Anticommuting sets for the Ising model in a tilted field on an infinite chain of period three

Each site has a spin ½ with Pauli matrices X, Y, Z, and a string is a product of these. H is the sum of h over all shifts of the site numbers by multiples of 3. Enclose the ground-state energy per cell, e₀, for
  (a) h = −4Z₁Z₂ − 2Z₂Z₃ − 2Z₃Z₄ − 3X₁ − X₂ − 3X₃ − Z₁ − 2Z₂ − Z₃
  (b) h = −4Z₁Z₂ − Z₂Z₃ − 2Z₃Z₄ − X₁ − 2X₂ − 2X₃ − 2Z₁ − Z₂ − 2Z₃
  (c) h = −3Z₁Z₂ − Z₂Z₃ − Z₃Z₄ − X₁ − 5X₂ − X₃ − Z₁ − Z₂ − Z₃

Bounds are rounded outwards (lower ones down, upper ones up). Percentages come from the rounded numbers as printed.

(a) Giving each term its own lowest eigenvalue, e₀ ≥ −19. After averaging the state over shifts, a string and its shifts have the same mean. These terms anticommute:
  Z₁Z₂ with X₁, X₂
  Z₂Z₃ with X₂, X₃
  Z₃Z₄ with X₃, X₄
  X₁ with Z₁
  X₂ with Z₂
  X₃ with Z₃
A sum Σ aP of mutually anticommuting strings squares to Σ a², so it is at least −√(Σ a²). Splitting the terms into such groups,
  −3X₁ − 4Z₁Z₂ ≥ −√(9 + 16) = −5
  −X₂ − 2Z₂ ≥ −√(1 + 4) = −√5
  −3X₃ − 2Z₂Z₃ ≥ −√(9 + 4) = −√13
  −Z₁ − Z₃ − 2Z₃Z₄ ≥ −4 (term by term)
and e₀ ≥ −9 − √5 − √13 ≥ −14.8417.

Putting a = ⟨P⟩ gives Σ⟨P⟩² ≤ 1 on any such set. These inequalities can be added with weights, even where the sets overlap. The weighted sets
  1 × {X₁, Z₁}
  2 × {X₂, Z₂}
  4 × {Z₁Z₂, X₁}
  1 × {X₃, Z₃}
  2 × {Z₂Z₃, X₃}
  2 × {Z₃Z₄, X₃}
add up to 4⟨Z₁Z₂⟩² + 2⟨Z₂Z₃⟩² + 2⟨Z₃Z₄⟩² + 5⟨X₁⟩² + 2⟨X₂⟩² + 5⟨X₃⟩² + ⟨Z₁⟩² + 2⟨Z₂⟩² + ⟨Z₃⟩² ≤ 12. By Cauchy–Schwarz, with each squared coupling divided by its coefficient in that sum,
  ⟨h⟩² ≤ 12·(16/4 + 4/2 + 4/2 + 9/5 + 1/2 + 9/5 + 1 + 4/2 + 1) = 966/5,
so e₀ ≥ −13.8997.

For an upper bound, take these blocks side by side (unnormalized, with Z = 1 on ↑), repeated every three sites:
  5|↑↑⟩ + |↓↑⟩ on sites 1 and 2, with ⟨X₁⟩ = 5/13, ⟨Z₁⟩ = ⟨Z₁Z₂⟩ = 12/13, ⟨X₂⟩ = 0, ⟨Z₂⟩ = 1
  4|↑⟩ + |↓⟩ on site 3, with ⟨X₃⟩ = 8/17, ⟨Z₃⟩ = 15/17
A term's mean is the product of its parts' means in the blocks. This gives ⟨h⟩ = −4·(12/13) − 2·(15/17) − 2·(15/17)·(12/13) − 3·(5/13) − 3·(8/17) − 12/13 − 2 − 15/17 = −2974/221 ≤ −13.4570.

Hence −13.8997 ≤ e₀ ≤ −13.4570, a gap of 3.3% of the trial energy's depth below the spectrum's mean (at 0). A ring of 12 sites gives −13.554 (uncertified).

(b) Term by term, e₀ ≥ −17. Grouping the terms,
  −X₁ − 2Z₁ ≥ −√(1 + 4) = −√5
  −2X₂ − 4Z₁Z₂ ≥ −√(4 + 16) = −2√5
  −2X₃ − 2Z₃ ≥ −√(4 + 4) = −2√2
  −Z₂ − Z₂Z₃ − 2Z₃Z₄ ≥ −4 (term by term)
and e₀ ≥ −4 − 2√2 − 3√5 ≥ −13.5367.

The weighted sets
  2 × {X₁, Z₁}
  1 × {X₂, Z₂}
  4 × {Z₁Z₂, X₂}
  2 × {X₃, Z₃}
  1 × {Z₂Z₃, X₃}
  2 × {Z₃Z₄, X₃}
add up to 4⟨Z₁Z₂⟩² + ⟨Z₂Z₃⟩² + 2⟨Z₃Z₄⟩² + 2⟨X₁⟩² + 5⟨X₂⟩² + 5⟨X₃⟩² + 2⟨Z₁⟩² + ⟨Z₂⟩² + 2⟨Z₃⟩² ≤ 12. By Cauchy–Schwarz,
  ⟨h⟩² ≤ 12·(16/4 + 1 + 4/2 + 1/2 + 4/5 + 4/5 + 4/2 + 1 + 4/2) = 846/5,
so e₀ ≥ −13.0077.

For an upper bound, take these blocks side by side, repeated every three sites:
  6|↑↑⟩ + |↑↓⟩ on sites 1 and 2, with ⟨X₁⟩ = 0, ⟨Z₁⟩ = 1, ⟨X₂⟩ = 12/37, ⟨Z₂⟩ = ⟨Z₁Z₂⟩ = 35/37
  5|↑⟩ + |↓⟩ on site 3, with ⟨X₃⟩ = 5/13, ⟨Z₃⟩ = 12/13
This gives ⟨h⟩ = −4·(35/37) − (35/37)·(12/13) − 2·(12/13) − 2·(12/37) − 2·(5/13) − 2 − 35/37 − 2·(12/13) = −6115/481 ≤ −12.7130.

Hence −13.0077 ≤ e₀ ≤ −12.7130, a gap of 2.3% of the trial energy's depth below the spectrum's mean (at 0). A ring of 12 sites gives −12.782.

(c) Term by term, e₀ ≥ −15. Grouping the terms,
  −X₁ − Z₁ ≥ −√(1 + 1) = −√2
  −5X₂ − 3Z₁Z₂ ≥ −√(25 + 9) = −√34
  −X₃ − Z₃ ≥ −√(1 + 1) = −√2
  −Z₂ − Z₂Z₃ − Z₃Z₄ ≥ −3 (term by term)
and e₀ ≥ −3 − 2√2 − √34 ≥ −11.6594.

The weighted sets
  2 × {X₁, Z₁}
  2 × {X₂, Z₂}
  7 × {Z₁Z₂, X₂}
  2 × {X₃, Z₃}
  2 × {Z₂Z₃, X₂}
  1 × {Z₃Z₄, X₃}
  1 × {Z₃Z₄, X₄}
add up to 7⟨Z₁Z₂⟩² + 2⟨Z₂Z₃⟩² + 2⟨Z₃Z₄⟩² + 3⟨X₁⟩² + 11⟨X₂⟩² + 3⟨X₃⟩² + 2⟨Z₁⟩² + 2⟨Z₂⟩² + 2⟨Z₃⟩² ≤ 17. By Cauchy–Schwarz,
  ⟨h⟩² ≤ 17·(9/7 + 1/2 + 1/2 + 1/3 + 25/11 + 1/3 + 1/2 + 1/2 + 1/2) = 52819/462,
so e₀ ≥ −10.6924.

For an upper bound, take these blocks side by side, repeated every three sites:
  7|↑↑⟩ + 3|↑↓⟩ + |↓↑⟩ + |↓↓⟩ on sites 1 and 2, with ⟨X₁⟩ = 1/3, ⟨Z₁⟩ = 14/15, ⟨X₂⟩ = 11/15, ⟨Z₂⟩ = ⟨Z₁Z₂⟩ = 2/3
  5|↑⟩ + |↓⟩ on site 3, with ⟨X₃⟩ = 5/13, ⟨Z₃⟩ = 12/13
This gives ⟨h⟩ = −3·(2/3) − (2/3)·(12/13) − (12/13)·(14/15) − 1/3 − 5·(11/15) − 5/13 − 14/15 − 2/3 − 12/13 = −135/13 ≤ −10.3846.

Hence −10.6924 ≤ e₀ ≤ −10.3846, a gap of 3.0% of the trial energy's depth below the spectrum's mean (at 0). A ring of 12 sites gives −10.400.